A two-dimensional exciton near a dielectric interface

At the distance d = 1 begins a medium with 1/9 times the permittivity, so v = 1/r + 0.8/√(r² + 4). In excitonic units the relative motion in the continuum plane has H = −½∇² + V, with V = −v. Enclose E, the second level with angular momentum m = 1.

Bounds are rounded outwards (lower ones down, upper ones up), and coefficients so as to lower each tangent and raise the parabola. Gaps and percentages come from the printed numbers.

On radial functions, with measure r dr, H = −½(d²/dr² + (1/r)d/dr) + 0.5/r² + V. Near 0, v ≈ 1/r + 0.4, and far out v ≈ 1.8/r − 1.6/r³. Since V ≥ −1.8/r, the Coulomb level with one node, n = 5/2, gives E ≥ −1.8²/(2·2.5²) = −162/625. V is convex in 1/r, so it lies above its tangent at r = 4.1, −0.0338 − 1.581/r. Hence E ≥ −0.0338 − 1.581²/(2·2.5²) ≥ −0.2338. V is concave in r², so it lies below the parabola −0.2947 + 0.001197r² that touches at r = 9. Its frequency is ω = √0.002394, so E ≤ −0.2947 + 4ω ≤ −0.0989.

Some values, each from the unrounded v:
r | r·v | V | tangent | parabola
0.2 | 1.08 | −5.40 | −7.94 | −0.295
0.6 | 1.23 | −2.05 | −2.67 | −0.294
2 | 1.57 | −0.783 | −0.824 | −0.290
3 | 1.67 | −0.555 | −0.561 | −0.284
5 | 1.74 | −0.349 | −0.350 | −0.265
6 | 1.76 | −0.293 | −0.297 | −0.252
9 | 1.78 | −0.198 | −0.209 | −0.198
20 | 1.80 | −0.0898 | −0.113 | 0.184
30 | 1.80 | −0.0599 | −0.0865 | 0.783

Temple's E ≥ ⟨H⟩ − variance/(ρ − ⟨H⟩) needs a floor ρ under all but two levels of m = 1. The tangent at r = 7, with n = 7/2, gives −0.0083 − 1.712²/(2·3.5²) ≥ −0.128. That is used as ρ.

Lehmann's and Ritz's bounds from r (1 + (α − 2/3)r)exp(−αr), with a geometric sequence of α chosen afresh in each row. The moments (uncertified) are Ritz's, and the variance is that of the mixture with the highest Temple bound. Gaps are relative to the binding at the best upper bound.
functions | first α | ratio | ⟨r⟩ | ⟨v⟩ | variance | lower | upper | gap/binding | seconds, given the α
2 | 0.63 | 1.2 | 5.64 | 0.421 | 4.2e-4 | −0.2088 | −0.2032 | 0.027 | 0.01
3 | 0.54 | 1.2 | 6.23 | 0.377 | 5.0e-5 | −0.20569 | −0.20528 | 0.0020 | 0.01
4 | 0.6 | 1.2 | 6.21 | 0.375 | 4.5e-6 | −0.205387 | −0.205329 | 2.8e-4 | 0.01
6 | 0.6 | 1.2 | 6.21 | 0.375 | 3.8e-7 | −0.2053370 | −0.2053345 | 1.2e-5 | 0.01
9 | 0.5 | 1.2 | 6.21 | 0.375 | 5.5e-9 | −0.205335125 | −0.205335068 | 2.8e-7 | 0.02

So −0.205335125 ≤ E ≤ −0.205335068. Half of the variance comes from r < 1.5 with two functions, and from r < 13 with 9. Relative to the binding energy, the earlier lower bounds fall short of the best upper one by 26% (Coulomb) and 14% (tangent).

Varying d:
d | tangent | parabola | lower | upper
0.35 | −0.2552 | −0.1009 | −0.23676 | −0.23675
0.7 | −0.2447 | −0.1 | −0.21748 | −0.21747
1 | −0.2338 | −0.0989 | −0.20534 | −0.20533
1.4 | −0.2197 | −0.0973 | −0.19285 | −0.19284
2.8 | −0.1818 | −0.0897 | −0.16497 | −0.16496